A one-dimensional cluster ABCD with contact forces

The real line holds one particle A of mass 1, one particle B of mass 3, one particle C of mass 1 and one particle D of mass 9. H = Σpᵢ²/2mᵢ + Σgᵢⱼδ(xᵢ − xⱼ) over six pairs (ħ = 1), where g(AB) = −3, g(AC) = −4, g(AD) = −4, g(BC) = −2, g(BD) = −1 and g(CD) = 1. Is ABCD stable, and where is the bottom E of its spectrum?

Decimal bounds, including those on the margin of stability, are rounded outwards (lower ones down, upper ones up). Percentages come from the printed bounds.

A pair of reduced mass μ has the cusp exp(−κ|x|), with κ = −μg: κ(AB) = 3 × 3/4 = 9/4, κ(AC) = 4 × 1/2 = 2, κ(AD) = 4 × 9/10 = 18/5, κ(BC) = 2 × 3/4 = 3/2, κ(BD) = 1 × 9/4 = 9/4 and κ(CD) = −1 × 9/10 = −9/10. So AB is bound at −½ × 9/4 × 3 = −27/8, AC is bound at −½ × 2 × 4 = −4, AD is bound at −½ × 18/5 × 4 = −36/5, BC is bound at −½ × 3/2 × 2 = −3/2 and BD is bound at −½ × 9/4 × 1 = −9/8.

Hall–Post: the internal kinetic energy is the sum of the pairs' relative ones with weights (mᵢ + mⱼ)/14, and each weight divides that pair's energy. Dropping the CD repulsion leaves E ≥ −(27/8)/(2/7) − 4/(1/7) − (36/5)/(5/7) − (3/2)/(2/7) − (9/8)/(6/7) = −11291/200 = −56.4550.

Barta: E is at least the least Hψ/ψ of any positive ψ. The product ψ of the six cusps cancels every δ, and decays in each gap at the rate a = Σκ of the pairs spanning it. With vᵢ = −∂ᵢ ln ψ/mᵢ, the twelve orderings up to reflection have
ordering | a | v | Hψ/ψ = −Σ½mv² | probability, rounded to sum to 1
ABCD | 157/20, 187/20, 99/20 | −157/20, −1/2, 22/5, 11/20 | −16891/400 | 0.0343
ABDC | 157/20, 187/20, 13/5 | −157/20, −1/2, 3/4, 13/5 | −14839/400 | 0.0654
ACBD | 157/20, 129/20, 99/20 | −157/20, 7/5, 1/2, 11/20 | −13411/400 | 0.0498
ACDB | 157/20, 129/20, 6 | −157/20, 7/5, 1/20, 2 | −15121/400 | 0.0411
ADBC | 157/20, 28/5, 13/5 | −157/20, 1/4, 1, 13/5 | −14389/400 | 0.1092
ADCB | 157/20, 28/5, 6 | −157/20, 1/4, −2/5, 2 | −14869/400 | 0.0473
BACD | 6, 187/20, 99/20 | −2, −67/20, 22/5, 11/20 | −9061/400 | 0.0449
BADC | 6, 187/20, 13/5 | −2, −67/20, 3/4, 13/5 | −7009/400 | 0.0856
BCAD | 6, 28/5, 99/20 | −2, 2/5, 13/20, 11/20 | −3061/400 | 0.0750
BDAC | 6, 129/20, 13/5 | −2, −1/20, 77/20, 13/5 | −6721/400 | 0.1240
CABD | 13/5, 129/20, 99/20 | −13/5, −77/20, 1/2, 11/20 | −5011/400 | 0.1503
CBAD | 13/5, 28/5, 99/20 | −13/5, −1, 13/20, 11/20 | −2581/400 | 0.1731
The least value, in ABCD, proves E ≥ −16891/400 = −42.2275. The probabilities go as 1/Πa, and averaging with their unrounded values gives E ≤ −20.9577.

The v need not be a gradient. Squaring ∂ᵢ + mᵢvᵢ proves E ≥ −max Σ½mv² whenever the separation speeds of two neighbours, before and after their exchange, add up to at least −2g: 6 for AB, 8 for AC, 8 for AD, 4 for BC, 2 for BD and −2 for CD. The optimum rounds to this, with v reversed and negated in mirror images.
ordering | v | Σ½mv²
ABCD | −5.75, −0.43, 3.66, 0.37 | 24.12245
ABDC | −6.37, −0.41, 0.63, 1.92 | 24.16985
ACBD | −6.68, 0.35, 0.26, 0.61 | 24.1483
ACDB | −6.19, 1.44, −0.02, 1.63 | 24.182
ADBC | −6.12, 0.04, 1, 2.79 | 24.12645
ADCB | −6.19, 0.13, −0.41, 1.8 | 24.17815
BACD | −2.62, −1.94, 4.56, 0.59 | 24.14165
BADC | −2.84, −2.8, 0.93, 2.9 | 24.11545
BCAD | −3.13, −1.88, −0.38, 1.3 | 24.13975
BDAC | −2.03, −0.26, 4.01, 4.38 | 24.1178
CABD | −5.01, −4.04, 0.58, 0.81 | 24.1679
CBAD | −4.72, −1.97, −0.59, 1.25 | 24.16585
In ADBC, for instance, AD has 6.16 + 1.84 = 8 with DABC, DB has 0.96 + 1.04 = 2 with ABDC and BC has 1.79 + 2.21 = 4 with ADCB. Hence E ≥ −24.182.

For an upper bound, let the rate in a gap depend freely on the two groups that it separates: a = 6.8 for A–BCD, 6.8 for B–ACD, 3.4 for C–ABD, 7 for D–ABC, 9.8 for AB–CD, 7.2 for AC–BD and 7.1 for AD–BC.
ordering | probability | v | Σ½mv² | contacts Σga
ABCD | 0.0438 | −6.8, −1, 2.8, 7/9 | 31.26 | −20.4 − 19.6 + 7 = −33
ABDC | 0.0903 | −6.8, −1, 32/45, 3.4 | 32.68 | −20.4 − 9.8 + 3.4 = −26.8
ACBD | 0.0597 | −6.8, −0.4, 1/15, 7/9 | 25.93 | −27.2 − 14.4 − 7 = −48.6
ACDB | 0.0614 | −6.8, −0.4, 2/45, 34/15 | 30.92 | −27.2 + 7.2 − 6.8 = −26.8
ADBC | 0.1246 | −6.8, −1/30, 37/30, 3.4 | 31.19 | −27.2 − 7.1 − 6.8 = −41.1
ADCB | 0.0623 | −6.8, −1/30, 0.3, 34/15 | 30.88 | −27.2 + 7.1 − 13.6 = −33.7
BACD | 0.0438 | −34/15, −3, 2.8, 7/9 | 18.85 | −20.4 − 39.2 + 7 = −52.6
BADC | 0.0903 | −34/15, −3, 32/45, 3.4 | 20.26 | −20.4 − 39.2 + 3.4 = −56.2
BCAD | 0.0605 | −34/15, −0.3, 0.1, 7/9 | 10.48 | −13.6 − 28.4 − 28 = −70
BDAC | 0.1229 | −34/15, −2/45, 3.8, 3.4 | 20.72 | −6.8 − 28.8 − 13.6 = −49.2
CABD | 0.1194 | −3.4, −3.8, 1/15, 7/9 | 15.73 | −13.6 − 21.6 − 7 = −42.2
CBAD | 0.1210 | −3.4, −37/30, 0.1, 7/9 | 10.79 | −6.8 − 21.3 − 28 = −56.1
The unrounded entries give E ≤ −22.5263, and sums of 3, 8 and 24 such functions give −22.7174, −22.9443 and −23.0191 (1.2 s).

Against E ≤ −23.0191, relative gaps are 145% for Hall–Post, 83% for Barta and 4.9% for the unrounded v, whose bound is −24.1472 (30 ms). Dropping the CD repulsion lowers that to −26.137. Uncertified, the optimum's multipliers (and the trial state) give probability 0.146 (0.134) to ADBC, 0.112 (0.125) to BDAC and 0.094 (0.105) to CABD, the trial state's three likeliest orderings, while ⟨δ⟩ is 3.83 (3.61) for AB, 2.82 (2.61) for AC, 4.60 (4.38) for AD, 2.45 (2.54) for BC, 3.83 (4.20) for BD and 1.66 (2.03) for CD.

The same bound on the fragments gives thresholds of at least −15.9448 for C + ABD, at least −11.8128 for D + ABC, at least −11.6168 for B + ACD, −87/10 for AD + BC, −41/8 for AC + BD, −27/8 for AB + CD and at least −2.2409 for A + BCD. So ABCD is stable, by at least 7.0743, or about 31% of |E|.